A donor with mass ratio 2 in a magnetic field of 0.8, m = −1, odd in z: bounding the mean square radius from both sides by a moment bootstrap

An electron moves at distance r from a charge 1 fixed at the origin, and at distance ρ from the z axis. Its mass is 2 along z and 1 across, so throughout, the z terms of ∇² and of products of gradients are divided by 2. A magnetic field of strength 0.8 is parallel to z. In the symmetric gauge, and with spin left out, it adds 0.8²/8 times the squared distance from the axis, and 0.8/2 times the angular momentum about it. E is the lowest level with angular momentum −1 about the z axis that is odd in z. In the crystal's effective atomic units
  H = −∇²/2 + V, with V = −1/r − 2/5 + 2ρ²/25.
Take it as known from a trial state that E ≤ 0.142662. The trial state's other means are not bounds, however. The task is to bound the mean square radius in the exact state, without a basis set.

The configurations are 0 ≤ ρ ≤ r. The lowest state is unique and has no nodes beyond those that its symmetry forces, so it is χ times a function of r and ρ, where χ = (x − iy)z. As ∇²χ = 0, ∇²(χf) = χΔf, where Δf = ∇²f + 2∇χ·∇f/χ. Then
  |∇r|² = 1/2 + ρ²/(2r²), |∇ρ|² = 1, ∇r·∇ρ = ρ/r, Δr = 5/r − ρ²/(2r³), Δρ = 3/ρ.
The quantity to bound is the mean of O = r². In the trial state, which comes from a large variational calculation, this mean is about 11.1 (computed).

Let ψ be the lowest state, ⟨X⟩ the mean of X with weight |ψ|², and g = ∇ ln(ψ/χ). For any function f, ⟨f(H − E)⟩ = 0, which after integrating by parts reads
  ⟨f|g|²/2 + f(V − E) − Δf/4⟩ = 0.
For any vector field Y, integrating by parts gives
  ⟨Y·g + div Y/2⟩ = 0,
where div includes the weight |χ|², so that div(h∇v) = ∇h·∇v + hΔv. Here Y and ∇f must stay bounded near the charges, have no jumps, and grow at most like a power, so that no boundary term is left. The bootstrap keeps a few of these identities, forgets that they come from a wave function, and allows any probability distribution of the configuration and of g that satisfies them. The bound is the most extreme mean of any allowed distribution. An identity that this distribution already satisfies can't improve it alone. One that it violates may not either, if other distributions tie with it. To prove a bound, add the identities with multipliers, so that f and Y become sums, and κ multiplies the virial theorem, ⟨|g|²/2 − V′/2⟩ = 0, where V′ is the derivative of V with respect to a dilation, which multiplies each term by its degree in length. Completing the square in g gives
  ⟨f(V − E) − κV′/2 − Δf/4 + div Y/2 − |Y|²/(2(f + κ))⟩ ≤ 0, provided that f ≥ 0 and f + κ ≥ 0.
As f ≥ 0, this stays true with E raised to 0.142662. Call the function in these brackets U. Then if O + U ≥ C everywhere, ⟨O⟩ ≥ C, and if O − U ≤ C everywhere, ⟨O⟩ ≤ C. “Proved” means that this was verified rigorously for all configurations by Bernstein subdivision. Proved bounds are rounded outwards. Limits are for ε → 0⁺, and a vanishing probability can still add to a mean that is large there. The distributions are rounded, so they meet even the kept identities only to within about 3% of their terms.

Each round scans a list of 17 simple identities for single additions, taking each f with its matching Y. It also looks for groups, by adding all the identities up to some degree and, if they gain, dropping the least useful in turn. It sets aside additions that gain too little, are numerically doubtful, or would bring more than 6 new identities or 14 in all. Of the rest it keeps the one with the largest estimate of ln(old gap/new gap)/(n + 1), even if another has a better bound. Here n is the number of identities added, and the gap is to the trial state's mean of O. Any other additions shown are picked afterwards, and only if their bounds are worse and don't nearly tie. The tests on the distributions also come afterwards, and play no part in the choice.

First the lower bound. Start with (1) and (2):
  (1) f = 1: ⟨|g|²⟩/2 − ⟨1/r⟩ − 2/5 + 2⟨ρ²⟩/25 − E = 0.
  (2) Y = ∇r: ⟨∇r·g⟩ + 5⟨1/r⟩/2 − ⟨ρ²/r³⟩/4 = 0.
With f = 7 and Y = 9∇r, ⟨O⟩ ≥ 2.6 is proved.

Round 1. Some of the candidate identities:
  (3) f = r: ⟨r|g|²⟩/2 − 5⟨1/r⟩/4 + ⟨ρ²/r³⟩/8 − 1 − 2⟨r⟩/5 + 2⟨rρ²⟩/25 − E⟨r⟩ = 0.
  (4) Y = r∇r: ⟨r∇r·g⟩ + 11/4 = 0.
  (5) The virial theorem, from ⟨[H, G]⟩ = 0 for the generator G of dilations: ⟨|g|²⟩/2 − ⟨1/r⟩/2 − 2⟨ρ²⟩/25 = 0.
Adding identities to those kept so far would give (computed):
  (3), (4) and (5): ⟨O⟩ ≥ 7.1
  (5): ⟨O⟩ ≥ 4.3
Keep (3), (4) and (5). Leaving one of them out would give, for example (computed):
  (3) and (5) alone: ⟨O⟩ ≥ 4.3
  (3) and (4) alone: ⟨O⟩ ≥ 6.1
With f = 29 + 0.03r, Y = (15 + 11r)∇r and κ = 8, ⟨O⟩ ≥ 7 is proved.

Round 2. Some of the candidate identities:
  (6) Y = ρ∇ρ: ⟨ρ∇ρ·g⟩ + 2 = 0.
  (7) Y = rρ∇ρ: ⟨rρ∇ρ·g⟩ + 2⟨r⟩ + ⟨ρ²/r⟩/2 = 0.
Adding identities to those kept so far would give (computed):
  (6): ⟨O⟩ ≥ 7.8
  (6) and (7): ⟨O⟩ ≥ 9.2
  (7): no gain (meaning under about 1% of what is left to gain)
Keep (6) and (7). With f = 43.8 + 25r, Y = (37 + 36r)∇r + (10rρ − 17ρ)∇ρ and κ = 20, ⟨O⟩ ≥ 9.11 is proved.

Round 3. Some of the candidate identities:
  (8) Y = ρ²∇r: ⟨ρ²∇r·g⟩ + 7⟨ρ²/r⟩/2 − ⟨ρ⁴/r³⟩/4 = 0.
  (9) f = ρ²: ⟨ρ²|g|²⟩/2 − 2 − ⟨ρ²/r⟩ − 2⟨ρ²⟩/5 + 2⟨ρ⁴⟩/25 − E⟨ρ²⟩ = 0.
  (10) f = r²: ⟨r²|g|²⟩/2 − 11/4 − ⟨r⟩ − 2⟨r²⟩/5 + 2⟨r²ρ²⟩/25 − E⟨r²⟩ = 0.
  (11) Y = ρ³∇ρ: ⟨ρ³∇ρ·g⟩ + 3⟨ρ²⟩ = 0.
  (12) Y = rρ²∇r: ⟨rρ²∇r·g⟩ + 15⟨ρ²⟩/4 = 0.
  (13) f = r³: ⟨r³|g|²⟩/2 − 9⟨r⟩/2 − 3⟨ρ²/r⟩/8 − ⟨r²⟩ − 2⟨r³⟩/5 + 2⟨r³ρ²⟩/25 − E⟨r³⟩ = 0.
  (14) Y = r³∇r: ⟨r³∇r·g⟩ + 13⟨r²⟩/4 + ⟨ρ²⟩/2 = 0.
Adding identities to those kept so far would give (computed):
  (8): no gain
  (8) and (9): ⟨O⟩ ≥ 9.29
  (9), (10), (11) and (12): ⟨O⟩ ≥ 9.74
  (13) and (14): no gain
Keep (9), (10), (11) and (12). Leaving one of them out would give, for example (computed):
  (9), (10) and (11) alone: ⟨O⟩ ≥ 9.31
  (9), (10) and (12) alone: ⟨O⟩ ≥ 9.40
With f = 0.04 + 31.5r + 0.7r² + 8.1ρ², Y = (26.5 + 40.4r + 2rρ²)∇r + (−23ρ + 13rρ + 1.5ρ³)∇ρ and κ = 45, ⟨O⟩ ≥ 9.69 is proved.
One more round was tried, but did not end in a better proved bound.

Now the upper bound. Start with (1) and (2).
No bound is found with these alone, so the search first adds (10), (15) and (16):
  (15) Y = r²∇r: ⟨r²∇r·g⟩ + 3⟨r⟩ + ⟨ρ²/r⟩/4 = 0.
  (16) Y = r²ρ∇ρ: ⟨r²ρ∇ρ·g⟩ + 2⟨r²⟩ + ⟨ρ²⟩ = 0.
With f = 16.3 + 7.38r² and Y = (20 + 3.4r²)∇r + 2.7r²ρ∇ρ, ⟨O⟩ ≤ 13.8 is proved.
The allowed distribution with the largest ⟨O⟩ is about this one (computed), which no wave function has:
  probability 0.62 at r = 3.4, ρ = 0.1 (at 2° to the axis), with g = −0.584∇r − 0.031∇ρ
  probability 0.27 at r = 2.34, ρ = 2.34 (perpendicular to the axis), with g = −0.681∇r − 0.61∇ρ
  probability 0.11 at r = 4.8, ρ = 4.8 (perpendicular to the axis), with g = −0.528∇r − 1.6∇ρ
  probability 2.5ε² at r = 1/ε, ρ = 0 (far away, along the axis), with g = −0.461∇r

Round 1. Some of the candidate identities, tested on this distribution with E = 0.142662:
  (6) as above.
    Here the left side is −1.94 + 2.00 ≈ 0.06.
  (3) as above.
    Here the left side is 1.90 − 0.40 + 0.02 − 1.00 − 1.31 + 1.25 − 0.47 ≈ −0.01.
  (5) as above.
    Here the left side is 0.528 − 0.160 − 0.322 ≈ 0.046.
  (4) as above.
    Here the left side is −2.56 + 2.75 ≈ 0.19.
Adding identities to those kept so far would give (computed):
  (5): ⟨O⟩ ≤ 13.56
  (6): no gain
  (4): ⟨O⟩ ≤ 12.92
  (3), (4), (5) and (6): ⟨O⟩ ≤ 11.54
Keep (3), (4), (5) and (6). Leaving one of them out would give, for example (computed):
  (3), (5) and (6) alone: ⟨O⟩ ≤ 13.23
  (3), (4) and (6) alone: ⟨O⟩ ≤ 12.49
With f = 22r + 11.96r², Y = (19.8 + 20r + 9.6r²)∇r + (4.71r²ρ − 6ρ)∇ρ and κ = 30, ⟨O⟩ ≤ 11.55 is proved.
The allowed distribution with the largest ⟨O⟩ is about this one (computed), which no wave function has:
  probability 0.47 at r = 3.8, ρ = 0 (along the axis), with g = −0.819∇r
  probability 0.31 at r = 1.66, ρ = 1.66 (perpendicular to the axis), with g = −0.799∇r − 0.12∇ρ
  probability 0.22 at r = 4.14, ρ = 4.06 (at 79° to the axis), with g = −0.819∇r − 0.93∇ρ
  probability 0.05ε² at r = 1/ε, ρ = 0 (far away, along the axis), with g = −0.803∇r

Round 2. Some of the candidate identities, tested on this distribution with E = 0.142662:
  (9) as above.
    Here the left side is 5.83 − 2.00 − 1.39 − 1.79 + 4.97 − 0.64 ≈ 4.98.
  (7) as above.
    Here the left side is −7.19 + 6.42 + 0.70 ≈ −0.07.
  (11) as above.
    Here the left side is −26.8 + 13.4 ≈ −13.4.
  (12) as above.
    Here the left side is −27.1 + 16.8 ≈ −10.3.
Adding identities to those kept so far would give (computed):
  (12): ⟨O⟩ ≤ 11.53
  (7), (9), (11) and (12): ⟨O⟩ ≤ 11.26
  (7): ⟨O⟩ ≤ 11.47
Keep (7), (9), (11) and (12). Leaving one of them out would give, for example (computed):
  (7), (9) and (11) alone: ⟨O⟩ ≤ 11.46
  (7), (9) and (12) alone: ⟨O⟩ ≤ 11.47
With f = 3.49 − 10.4r + 14.4801r² − 6.72ρ², Y = (−0.73 − 10r + 12.565r² − 1.1rρ²)∇r + (15.07ρ − 15.5rρ + 5.792r²ρ − 1.7ρ³)∇ρ and κ = 7, ⟨O⟩ ≤ 11.272 is proved.
One more round was tried, but did not end in a better proved bound.

Together, 9.69 ≤ ⟨O⟩ ≤ 11.272.